A sum of squares for a multi-spin Ising model in a transverse field on a Möbius ladder of four rungs

Each site has a spin ½ with Pauli matrices X, Y, Z, and a string is a product of these. Enclose the lowest eigenvalue E₀ of
  H = 4Z₁Z₂Z₅Z₆ + Z₁Z₄Z₅Z₈ + 4Z₂Z₃Z₆Z₇ + Z₃Z₄Z₇Z₈ − X₁ − 2X₂ − 2X₃ − 2X₄ − 2X₅ − 2X₆ − X₇ − 2X₈

Bounds are rounded outwards (lower ones down, upper ones up). Unless stated otherwise, percentages come from the rounded numbers as printed.

Giving each term its own lowest eigenvalue, E₀ ≥ −24. The aim is to write the energy as a constant plus squares A†A, whose means cannot be negative. H is unchanged by the site permutation (1 7)(2 6)(3 5). Average the ground state over the group that this generates, and write ≃ between operators that then have equal means. Then H ≃ 8Z₁Z₂Z₅Z₆ + 2Z₁Z₄Z₅Z₈ − 2X₁ − 4X₂ − 4X₃ − 2X₄ − 2X₈. In A†A, two strings with real coefficients leave a cross term only if they commute, and a relative factor i reverses that. Take
  A₁ = 8 + Z₁Z₂Z₅Z₆ + 7Z₂Z₃Z₆Z₇ − 2X₂ − 4X₆ + 2iZ₁Y₂Z₅Z₆ − 2iY₂Z₃Z₆Z₇ + 2Z₁Z₃Z₅Z₇
    A₁†A₁ = 146 + 52Z₁Z₂Z₅Z₆ + 108Z₂Z₃Z₆Z₇ − 56X₂ − 64X₆ + 38Z₁Z₃Z₅Z₇ + 16Z₁X₂Z₃Z₅Z₇ + 16X₂X₆ − 16Z₁Y₂Z₅Y₆ + 16Y₂Z₃Y₆Z₇ − 16Z₁Z₃Z₅X₆Z₇ ≃ 146 + 160Z₁Z₂Z₅Z₆ − 120X₂ + 38Z₁Z₃Z₅Z₇ + 16X₂X₆
  A₂ = 10 + 5Z₂Z₃Z₆Z₇ − 6X₃ − 3X₇ − 2Z₁Z₃Z₅Z₇
    A₂² = 174 + 100Z₂Z₃Z₆Z₇ − 120X₃ − 60X₇ − 40Z₁Z₃Z₅Z₇ − 20Z₁Z₂Z₅Z₆ + 36X₃X₇ ≃ 174 + 80Z₁Z₂Z₅Z₆ − 120X₃ − 60X₁ − 40Z₁Z₃Z₅Z₇ + 36X₁X₅
  A₃ = 5 + Z₁Z₄Z₅Z₈ + Z₃Z₄Z₇Z₈ − 2X₄ − 2X₈
    A₃² = 35 + 10Z₁Z₄Z₅Z₈ + 10Z₃Z₄Z₇Z₈ − 20X₄ − 20X₈ + 2Z₁Z₃Z₅Z₇ + 8X₄X₈ ≃ 35 + 20Z₁Z₄Z₅Z₈ − 20X₄ − 20X₈ + 2Z₁Z₃Z₅Z₇ + 8X₄X₈
Let W = A₁†A₁ + A₂² + 3A₃², and compare it with the energy term by term:
operator | coefficient in W | in 30H
Z₁Z₂Z₅Z₆ | 160 + 80 = 240 | 240
Z₁Z₄Z₅Z₈ | 3·20 = 60 | 60
X₁ | −60 | −60
X₂ | −120 | −120
X₃ | −120 | −120
X₄ | 3·(−20) = −60 | −60
X₈ | 3·(−20) = −60 | −60
Z₁Z₃Z₅Z₇ | 38 − 40 + 3·2 = 4 | 0
X₂X₆ | 16 | 0
X₁X₅ | 36 | 0
X₄X₈ | 3·8 = 24 | 0
1 | 146 + 174 + 3·35 = 425 | 0
So 30H ≃ W − 425 − 4Z₁Z₃Z₅Z₇ − 16X₂X₆ − 36X₁X₅ − 24X₄X₈. As ⟨W⟩ ≥ 0 and no string's mean exceeds 1 in size, E₀ ≥ (−425 − 4 − 16 − 36 − 24)/30 = −101/6 ≥ −16.8334.

For an upper bound, start from the state with X₁ = X₂ = X₃ = X₄ = X₅ = X₆ = X₇ = X₈ = 1. With c = cos θ and s = sin θ, U = exp(iθG/2) has U†PU = cP + i·sPG if P anticommutes with G. Apply U in turn for
  G = Z₂Y₃Z₆Z₇, c₁ = 15/17, s₁ = −8/17
  G = Y₁Z₂Z₅Z₆, c₂ = 15/17, s₂ = −8/17
Only products of the fixed strings have nonzero means in the starting state, so ⟨Z₁Z₂Z₅Z₆⟩ = s₂ = −8/17, ⟨Z₁Z₄Z₅Z₈⟩ = ⟨Z₃Z₄Z₇Z₈⟩ = 0, ⟨Z₂Z₃Z₆Z₇⟩ = s₁ = −8/17, ⟨X₁⟩ = ⟨X₅⟩ = c₂ = 15/17, ⟨X₂⟩ = ⟨X₆⟩ = c₁c₂ = 225/289, ⟨X₃⟩ = ⟨X₇⟩ = c₁ = 15/17, ⟨X₄⟩ = ⟨X₈⟩ = 1. This gives ⟨H⟩ = 4·(−8/17) + 4·(−8/17) − 15/17 − 2·(225/289) − 2·(15/17) − 2 − 2·(15/17) − 2·(225/289) − 15/17 − 2 = −4674/289 ≤ −16.1730.

Hence −16.8334 ≤ E₀ ≤ −16.1730, a gap of 4.1% of the trial energy's depth below the spectrum's mean (at 0). Numerically (uncertified) E₀ ≈ −16.5311, so the upper bound has 54% of the slack. Of the unrounded lower bound's slack in the ground state, in shares rounded to add up, the squares in turn hold 14%, 38%, 24%, and the leftover terms 24%.